Quantum energy of a crystal with the caesium chloride structure at T = 1/10

An infinite crystal has lattice vectors (2, 0, 0), (0, 2, 0) and (0, 0, 2), with A of mass 2 at (0, 0, 0) and B of mass 1 at (1, 1, 1). Each pair along a unit vector n has energy ½κ(n·(u − u′))² in its displacements, with κ = 3 at distance √3 and κ = 1 at distance 2. With ħ and Boltzmann's constant 1, bound W, the excess of the quantum over the classical mean energy per mode.

Bounds are rounded outwards (lower ones down, upper ones up), and the gaps between them come from the printed numbers.

W is the mean of g = T(y coth y − 1), y = 5√x, over the eigenvalues x = ω² of D, the matrix of force constants with each row divided by the mass of its site. As a sum of 2Tx/(x + ν²) over Matsubara frequencies ν, g(x) has derivatives of alternating sign. Since (a − b)² ≤ 2a² + 2b² for each spring, x is at most twice the highest ω² of one atom with the rest clamped, so x ≤ 20.

Site A has eight springs of 3 to mass 1 and six springs of 1 to mass 2, so its own block of D has eigenvalues 5, 5, 5 and it adds to tr D² 3×5² + 8×9/2 + 6×1/4 = 225/2.
Site B has eight springs of 3 to mass 2 and six springs of 1 to mass 1, so its own block of D has eigenvalues 10, 10, 10 and it adds to tr D² 3×10² + 8×9/2 + 6×1 = 342.

For k = 0, 1, …, the moments mₖ = ⟨xᵏ⟩ begin 1, 15/2, 303/4, 3501/4, 172019/16, 2182815/16, 56565151/32, 744254205/32. The means of (20 − x)xᵏ begin 25/2, 297/4, 2559/4, 108061/16, 1257565/16, 30747449/32.

A Gauss, Radau or Lobatto rule replaces the spectrum by a few weighted nodes with the same moments up to order K, fixing none, one or both ends of x's range as nodes. The others are the roots of a polynomial that is orthogonal under the weight which vanishes at those ends. The rule integrates a Hermite interpolant of g, whose remainder has one sign, so rules with a node at 0 give lower bounds and the others upper bounds.
K = 1: Lobatto gives (5/8) g(0) + (3/8) g(20), so W ≥ 0.801.
   Gauss gives g(15/2), so W ≤ 1.270.
K = 2: Radau gives (26/101) g(0) + (75/101) g(101/10), so W ≥ 1.105.
   Radau gives (625/703) g(297/50) + (78/703) g(20) ≈ 0.9945 + 0.2370, so W ≤ 1.232.
K = 3: Lobatto gives 0.1941 g(0) + 0.7570 g(853/99) + 0.04888 g(20) ≈ 0 + 1.035 + 0.104, so W ≥ 1.139.
   Gauss, from the roots of 8x² − 126x + 339, gives 0.5423 g((63 − √1257)/8) + 0.4577 g((63 + √1257)/8) ≈ 0.449 + 0.757, so W ≤ 1.206.
K = 4: Radau, from the roots of 1356x² − 23522x + 79327, gives 0.07096 g(0) + 0.5327 g(4.584) + 0.3963 g(12.76) ≈ 0 + 0.517 + 0.668, so W ≥ 1.185.
   Radau, from the roots of 12228x² − 181766x + 453861, gives 0.50170 g(3.1752) + 0.488426 g(11.6895) + 0.009877 g(20) ≈ 0.39682 + 0.78612 + 0.02110, so W ≤ 1.205.
K = 5: Lobatto, from the roots of x² − 16.435x + 50.645, gives 0.05185 g(0) + 0.5134 g(4.109) + 0.43058 g(12.326) + 0.004160 g(20) ≈ 0 + 0.4690 + 0.7128 + 0.0089, so W ≥ 1.190.
   Gauss, from the roots of 135096x³ − 3212892x² + 21596812x − 36842295, gives 0.38384 g(2.605) + 0.31252 g(7.865) + 0.30364 g(13.31) ≈ 0.271 + 0.407 + 0.524, so W ≤ 1.202.

Gaps are relative to the last row's midpoint, W ≈ 1.20, and some odd K are skipped.
K | W ≥ | W ≤ | gap/W
6 | 1.1965 | 1.2015 | 0.42%
7 | 1.1973 | 1.2007 | 0.28%
8 | 1.1986 | 1.2006 | 0.17%
10 | 1.19958 | 1.20030 | 0.060%
12 | 1.19982 | 1.20017 | 0.029%
These rules and 12 exact moments took 0.7 s. The Wigner–Kirkwood series begins 25/4 − 2525/24 + 243125/84 − 537559375/6048 ≈ −86087, with growing terms. Over a range of T, K = 8 gives:
T | W ≥ | W ≤
2/5 | 0.913717 | 0.913736
1/5 | 1.10032 | 1.10093
1/10 | 1.1986 | 1.2006
1/20 | 1.2479 | 1.2506
1/40 | 1.2725 | 1.2756

The derivatives of √x alternate too, so the K = 12 rules put the zero-point energy per mode at 1.29928 ≤ ⟨ω⟩/2 ≤ 1.30017.